Stretching zero-point energy of OI₂

Consider the 2 bonds of OI₂, leaving out all other motion: 1 and 2 are O–I (2.007 Å, a = 1.84 Å⁻¹). With Δrᵢ a bond's extension and aᵢ its Morse parameter, let xᵢ = aᵢΔrᵢ ∈ ℝ, pᵢ = −i∂/∂xᵢ and yᵢ = 1 − exp(−xᵢ). Wilson's kinetic matrix and B3LYP/def2-TZVPP force constants, rounded and without couplings under 0.4%, give symmetric matrices g and f. In cm⁻¹, H = p·gp + y·fy, with

p·gp = 4.02(p₁² + p₂²) − 3.5p₁p₂,
y·fy = 18700(y₁² + y₂²) + 5500y₁y₂.

Bound its lowest eigenvalue E. All claims are about this model, not about experiment.

Bounds, including any figure marked "at least" or "at most", are rounded outwards (lower ones down, upper ones up); within lower bounds, ε and d·η/2 are rounded up, and the bonds' energies down. The percentages below come from the printed numbers.

Uncoupled, each bond would be a Morse oscillator with energy √(gᵢᵢfᵢᵢ) − gᵢᵢ/4, in all 2·273.174 = 546.348. Since |2gᵢⱼpᵢpⱼ| ≤ ε(gᵢᵢpᵢ² + gⱼⱼpⱼ²) for ε = |gᵢⱼ|/√(gᵢᵢgⱼⱼ), and likewise for f, paying for the cross terms leaves the shares (0.564, 0.564) of the gᵢᵢ and (0.852, 0.852) of the fᵢᵢ. So E ≥ 2·189.49 = 378.98, and with one quantum in bond 1 the next level is at least 754.57.

Completing a square with any vector field F(x) gives p·gp ≥ div F − F·g⁻¹F. Take F = N(y − η) for a matrix N with diagonal d, so that div F = Σdᵢ(1 − yᵢ), and put η = f⁻¹d/2. What remains is a quadratic form, and

E ≥ tr N − d·η/2 whenever f − Nᵀg⁻¹N ⪰ 0.

For N = diag(220.6, 220.6) that matrix has the pivots 3760, 23.9, and E ≥ 441.2 − 1.14. The choice N = √(gf) makes the matrix vanish. Its trace is half the sum of the harmonic frequencies 441.3, 606.7, which before their rounding is at least 524.028. It has d = (262.01, 262.01) and η = (0.00611, 0.00611), whose unrounded values give d·η/2 ≤ 1.601. A rounded version that passes the test exactly is N = [262.01, −41.35; −41.35, 262.01], which gives 522.419.

From above, take the product of exp(−bᵢ(1 − mᵢ)xᵢ + bᵢyᵢ), with b = (68.2, 68.2) and means ⟨y⟩ = m = (0.00639, 0.00639). Its energy is 272.41 (kinetic) + 272.44 (variances) + 1.75 (m·fm). Ritz's method multiplies it by polynomials in y. Each distance below is to the best opposite bound, 522.4985 or 522.5032, relative to the anharmonic correction 1.601.

method | bound | distance | time
N diagonal | ≥ 440.06 | 5150% | 20 ms
N full (4 entries) | ≥ 522.427 | 4.8% | <1 ms
degree 0 (1 function) | ≤ 546.7 | 1510% | 10 ms
degree 2 (6 functions) | ≤ 523.8 | 81% | 10 ms
degree 4 (15 functions) | ≤ 522.576 | 4.8% | 20 ms
degree 6 (28 functions) | ≤ 522.5076 | 0.57% | 20 ms
degree 8 (45 functions) | ≤ 522.5032 | 0.29% | 20 ms

Temple's inequality, with the variance 1.057 at degree 8 and the next level's bound 754.57, gives E ≥ 522.4985. That beats the full N. So 522.4985 ≤ E ≤ 522.5032 for OI₂, and the uncoupled value is too high by at least 23.

Relative to the diagonal, bonds 1 and 2 are coupled by −0.435 in g and 0.147 in f, and their y's have correlation −0.297 in the Ritz state. Ignoring it costs at most 83 from below (N diagonal) and at most 25 from above (a product).

Gaps and ratios use the printed bounds unless stated. Intermediate decimals and uncertified values are each rounded from full precision. The final lower bound is from Temple's inequality. The rounded N that is printed proves less.